Weighted cluster bounds for the attractive Hubbard model on the kagome lattice at n = 4/9

Spin-½ electrons move on an infinite two-dimensional lattice with sites A, B and C in each cell. Each cell's bonds, with the far end's cell offset in brackets, are A–B, A–C, B–C, B–A(1,0), C–A(0,1), B–C(1,−1). Each site has four bonds.

  H = −Σ_bonds t T_ij + Σ_sites U d_i,

with T_ij = Σ_σ (c†_iσ c_jσ + h.c.), n_i = n_i↑ + n_i↓ and d_i = n_i↑ n_i↓. Here t = 1 and U = −3. There are n = 4/9 electrons per site, or 4/3 per cell, and e is the ground-state energy per site. How well do clusters of 2 to 9 sites, and stars, bound e from below?

Bounds are rounded outwards (lower ones down, upper ones up), and levels are rounded down unless marked “about”; a tiny safety margin can shift even round values. Unless stated otherwise, gaps and percentages come from the printed numbers.

Single bonds. Sharing each site's terms equally among its bonds writes H as a sum of two-site operators h.
  6 per cell: h = −T_12 − 0.75(d_1 + d_2). Its covalent and even ionic singlets form [[0, −2], [−2, −0.75]]. With N = 0 to 4 electrons the lowest levels are 0, −1, −0.375 − 0.125√265 ≥ −2.4099, −1.75 and −1.5.
A bond holds N = 8/9 on average, and the cheapest mixture has N = 0 and 2, with weights 5/9 and 4/9, so e ≥ 2 × [5/9 × (0) + 4/9 × (−2.4099)] ≥ −2.1422.

Stars. Give each site its own terms, with μ = −2.2, and half of each of its bonds. Its neighbours then enter through a single orbital 2, with hopping ½√(Σt²).
  Σt² = 4 × 1², so h = −T_12 − 3 d_1 + 2.2 n_1, with lowest levels 0, 1.1 − 0.1√221 ≥ −0.3867, −0.8979, 1.8 − 0.2√29 ≥ 0.7229 and 1.4 for N = 0 to 4.
So e ≥ [3 × (−0.8979) − 2.2 × 4/3]/3 ≥ −1.8757.

Upper bounds come from trial states. Uncorrelated sites, filled at random so as to minimize just the on-site terms, have energy −2/3. A BCS state (on-site pair amplitudes up to 0.16) gives e ≤ −1.4833. Separate strips holding 8/9 of the bonds, in matrix-product states of bond dimension 50, give e ≤ −1.4501. A gap is the distance from a lower bound to −1.4833, relative to the energy −2/3 + 1.4833 ≈ 0.8166 gained over the uncorrelated sites.

Anderson's clusters. Averaging a ground state over the lattice's symmetries keeps its energy and gives equivalent terms equal means. All sites are equivalent. So if a cluster operator h has the same total coefficient, for each type of term, as one cell of H − μ Σ n_i, then 3e − (4/3)μ = ⟨h⟩, which is at least the lowest level λ of h over all sectors of particle number and Sᶻ. Each bound has its own best μ, and a cluster's means refer to a mixture of the lowest states of h with the right density. The table gives the lower bound on e when each total is shared equally, and when the shares are optimized. Sites are named by position, so B10 is site B of cell (1,0).
row | sites | shape | bonds | largest sector | equal weights | optimized | gap | seconds
(a) | A00 B00 C00 | triangle | 3 | 9 | −2.0398 | −2.0398 | 68% | <0.1
(b) | A00 B00 C00 A01 | triangle, one dangling site | 4 | 36 | −2.1654 | −1.9846 | 61% | 0.1
(c) | A01 B01 C01 C10 A11 | two triangles | 6 | 100 | −2.0064 | −1.8666 | 47% | 0.1
(d) | A01 B01 C01 A02 C10 A11 | two triangles, one dangling site | 7 | 400 | −1.9737 | −1.7787 | 36% | 0.6
(e) | A01 B01 C01 A10 B10 C10 A11 | three triangles | 9 | 1225 | −1.9045 | −1.7083 | 28% | 2
(f) | A01 B01 C01 A02 B02 C10 A11 C11 | two triangles, 6-ring | 10 | 4900 | −1.7959 | −1.6955 | 26% | 9
(g) | A01 B01 C01 A02 C10 A11 B11 C11 | three triangles, one dangling site | 10 | 4900 | −1.9414 | −1.7032 | 27% | 10
(h) | A01 B01 C01 A10 B10 C10 A11 B11 C11 | four triangles | 12 | 15876 | −1.8210 | −1.6334 | 18% | 40
With equal weights (b), (g) and (h) each lose to some smaller cluster. Optimized, (d) with 6 sites beats every equal-weight row.

Number the sites as listed, from 1. Row (b) has bonds 12 13 23 34. Its optimized weights, at μ = −4.47, round to
  h = −0.82 T_12 − 4(T_13 + T_23)/2 − 1.18 T_34 − 4.06(d_1 + d_2)/2 − 4.9 d_3 − 0.04 d_4 + 6.22(n_1 + n_2)/2 + 6.29 n_3 + 0.9 n_4.
With 0, 1, 2, … electrons the lowest levels are about 0.000, 0.25, 0.007, 1.05, 2.00, 5.21, 7.32, 13.84, 17.82. The proved minimum gives e ≥ [−0.0001 − 4.47 × 4/3]/3 = −1.9867. A separate certificate, not shown, has less rounded coefficients, and its own minimum over all particle numbers gives −1.9846.

Row (c) has bonds 12 13 23 24 25 45. Its optimized weights, at μ = −2.41, round to
  h = −5.87(T_12 + T_23 + T_24 + T_25)/4 − 0.13(T_13 + T_45)/2 − 2.33(d_1 + d_3 + d_4 + d_5)/4 − 6.67 d_2 + 1.33(n_1 + n_3 + n_4 + n_5)/4 + 5.9 n_2.
The levels are about 0.00, −0.98, −2.386, −2.25, −2.389, −2.16, −2.33, −2.09, −2.25, 3.06, 5.46. The proved minimum gives e ≥ [−2.3888 − 2.41 × 4/3]/3 ≥ −1.8674. A separate certificate with less rounded coefficients gives −1.8666.

Row (d) has bonds 12 13 23 25 26 34 56. Its optimized weights, at μ = −2.79, round to
  h = −0.72 T_12 − 0.27 T_13 − 1.87 T_23 − 2.25(T_25 + T_26)/2 − 1.03 T_34 + 0.14 T_56 − 0.33 d_1 − 5.62 d_2 − 3.09 d_3 + 0.13 d_4 − 0.09(d_5 + d_6)/2 + 0.09 n_1 + 4.83 n_2 + 2.74 n_3 + 0.37 n_4 + 0.34(n_5 + n_6)/2.
The levels are about 0.00, −0.63, −1.615, −1.618, −1.618, −1.611, −1.610, −1.600, −1.599, −0.05, 1.12, 5.46, 7.74. The proved minimum gives e ≥ [−1.6176 − 2.79 × 4/3]/3 = −1.7792. A separate certificate with less rounded coefficients gives −1.7787.

Row (e) has bonds 12 13 23 26 27 45 46 56 67. In its certificate, at μ = −2.82, h is the sum over rows of the coefficient times the average of the operators.
operators | equal share | mean at equal shares (uncertified) | optimized coefficient, rounded
T_ij, total −6:
  T_12, T_23, T_46, T_56 | 4/9 | 0.89 | −3.65
  T_13, T_45 | 2/9 | 0.71 | 0.36
  T_26 | 1/9 | 0.87 | −1.91
  T_27, T_67 | 2/9 | 0.73 | −0.8
d_i, total −9:
  d_1, d_3, d_4, d_5 | 4/7 | 0.07 | 0
  d_2, d_6 | 2/7 | 0.17 | −8.94
  d_7 | 1/7 | 0.03 | −0.06
n_i, total 8.46:
  n_1, n_3, n_4, n_5 | 4/7 | 0.37 | 0.71
  n_2, n_6 | 2/7 | 0.70 | 7.8
  n_7 | 1/7 | 0.24 | −0.05
The levels are about 0.00, −0.54, −1.364, −1.366, −1.369, −1.371, −1.374, −1.375, −1.377, −1.375, −1.377, 0.37, 1.59, 5.69, 7.92. The proved minimum gives e ≥ [−1.3775 − 2.82 × 4/3]/3 = −1.7125. A separate certificate with less rounded coefficients gives −1.7083. Equal weights let ⟨n_2⟩ exceed ⟨n_7⟩ by 0.46, and the optimum brings both to about 0.44.

Reweighting (e) gains 0.1962, or 47% of its gap at equal weights. By the unrounded bounds of separate runs, reweighting only n_i gives 36% of that gain, only d_i gives 19% and only T_ij gives 13%. Reweighting all but n_i gives 20%, all but d_i gives 58% and all but T_ij gives 42%.

The gap 0.2250 of (e) splits among the terms of H by the difference of their uncertified means:
term | coefficient per site | mean in the bound | in the best trial state | part of the gap
T_ij | −2 | 0.7182 | 0.6288 | 0.179
d_i | −3 | 0.0906 | 0.0753 | 0.046

Result: −1.6334 ≤ e ≤ −1.4833, a gap of 18%. The lower bound comes from row (h), by a separate certificate that is not shown.